64 particles with the Coulomb repulsion 1/r in a periodic 3D cell

64 identical classical particles lie in a periodic cell of volume 64, which is the primitive cell of a bcc lattice. They and their images interact by v(r) = 1/r, in a uniform neutralizing background. Enclose e₀, the least value of the energy per particle e.

Bounds, including the one on the difference from the infinite crystal, are rounded outwards (lower ones down, upper ones up) after allowing for numerical error, which can move even a round value. Gaps come from the printed bounds.

The edges are 4.364, 4.364, 4.364, and the wave exp(2πik·x) with indices (n₁ n₂ n₃) has k² = q/12.699, where q = n₁² + n₂² + n₃² + n₁n₂ + n₁n₃ + n₂n₃. Take Ewald's split v = s + w with s = erfc(√π r)/r, and let a hat denote the Fourier transform. Then e = b + ½ Σ s(r) + ½ Σ m ŵ(k). The first sum is over a particle's partners and images, averaged over particles, and the second over k ≠ 0, with m = |Σ exp(2πik·x)|²/4096. The constant is b = [−ŝ(0) − w(0)]/2 = −1.5. Both sums are nonnegative, so e₀ ≥ −1.5001.

A Bravais lattice fits if its reciprocal basis has integer indices with determinant ±64. The best found are:
basis | q | first three r (partners) | ½ Σ s | ½ Σ m ŵ | e, at most
(4 0 0) (0 4 0) (0 0 4) | 16, 16, 16 | 1.091 (8), 1.26 (6), 1.782 (12) | 0.0267 | 0.0291 | −1.4442
(1 −3 4) (3 −1 −4) (4 0 0) | 15, 15, 16 | 1.045 (2), 1.091 (2), 1.125 (4) | 0.02720 | 0.02983 | −1.4429
(3 −1 2) (2 −1 −4) (0 4 0) | 15, 15, 16 | 1.045 (2), 1.065 (2), 1.125 (2) | 0.0277 | 0.0303 | −1.4420
(4 −1 0) (3 −1 −4) (1 −4 4) | 13, 15, 17 | 1.065 (2), 1.088 (2), 1.091 (2) | 0.02781 | 0.03155 | −1.4406
None of 304 numerical descents beats the first.

Following Delsarte and Yudin, move a function g(x) = Σ g_k cos(2πk·x)/64 from the first sum to the second. Both stay nonnegative if g lies below s summed over images and g_k ≥ −ŵ(k), and the bound rises by [g₀ − g(0)]/2. Linear programs find g, and Taylor bounds on boxes prove the inequality. Gaps are relative to the 0.0558 between b and the upper bound. Unused waves have g_k = 0, so their ½ Σ m ŵ is dropped, which is listed for the best trial on the same scale. The relaxed (dual) optimum can give an unused wave an impossible m ≤ −0.002, and the first with k² < 5.5 is named.
q up to | waves | lower bound | gap | dropped | violated | seconds
4 | 54 | −1.4981 | 97% | 52% | m(2 1 −1) = −0.29 | 0.09
9 | 176 | −1.4824 | 68% | 52% | m(3 1 −1) = −0.27 | 0.2
15 | 368 | −1.4761 | 57% | 52% | m(5 −1 −1) = −0.015 | 0.6
31 | 1054 | −1.4478 | 6.5% | 0.26% | m(5 3 −4) = −0.059 | 1.6
45 | 1864 | −1.4473 | 5.6% | under 0.1% | m(7 0 0) = −0.052 | 14
61 | 2898 | −1.4472 | 5.4% | under 0.1% | m(7 4 −4) = −0.022 | 15
So −1.4472 ≤ e₀ ≤ −1.4442.

Some waves of the best certificate, with m averaged over those related by symmetry (uncertified; 0 means zero within the solvers' tolerance):
indices | number | q | k | ŵ | ŵ + g_k | m, relaxed | m, trial
(1 0 0) | 12 | 1 | 0.281 | 3.16 | 3.18 | 0 | 0
(1 1 −1) | 6 | 2 | 0.397 | 1.23 | 1.24 | 0 | 0
(2 0 −1) | 24 | 3 | 0.486 | 0.641 | 0.637 | 0 | 0
(2 2 −2) | 6 | 8 | 0.794 | 0.0698 | 0.0508 | 0 | 0
(3 0 0) | 12 | 9 | 0.842 | 0.0485 | 0.0311 | 0 | 0
(3 1 −2) | 24 | 9 | 0.842 | 0.0485 | 0.0308 | 0 | 0
(3 1 −1) | 24 | 10 | 0.887 | 0.0341 | 0.0181 | 0 | 0
(4 −1 −1) | 24 | 11 | 0.931 | 0.0242 | 0.0103 | 0 | 0
(4 0 −2) | 24 | 12 | 0.972 | 0.0173 | 0.0051 | 0 | 0
(3 2 −2) | 24 | 13 | 1.012 | 0.0125 | 0.0024 | 0 | 0
(4 0 −1) | 48 | 13 | 1.012 | 0.0125 | 0.0024 | 0 | 0
(4 1 −2) | 48 | 15 | 1.087 | 0.00659 | 0 | 0.061 | 0
(4 0 0) | 12 | 16 | 1.122 | 0.00483 | 0 | 0.12 | 1
(4 1 −1) | 24 | 17 | 1.157 | 0.00355 | 0 | 0.18 | 0
(5 −1 −2) | 24 | 17 | 1.157 | 0.00355 | 0 | 0.099 | 0
(3 3 −3) | 6 | 18 | 1.191 | 0.00262 | 0 | 0.20 | 0
(5 −1 −1) | 24 | 18 | 1.191 | 0.00262 | 2.1×10⁻⁵ | 0 | 0
(4 2 −3) | 24 | 19 | 1.223 | 0.00193 | 1.7×10⁻⁵ | 0 | 0
(5 0 −2) | 48 | 19 | 1.223 | 0.00193 | 0 | 0.029 | 0
(4 2 −2) | 24 | 20 | 1.255 | 0.00143 | 0.00026 | 0 | 0
(4 4 −4) | 6 | 32 | 1.587 | 4.61×10⁻⁵ | 3.5×10⁻⁵ | 0 | 1
Over all waves, and from unrounded values, the trial's ½ Σ (ŵ + g_k) m is 4% of the gap, with 4% from (4 4 −4), and its pairs' s − g is the rest.

The infinite bcc crystal has e = −1.4442. The trial matches that, and nothing in this cell is more than 0.0030 lower.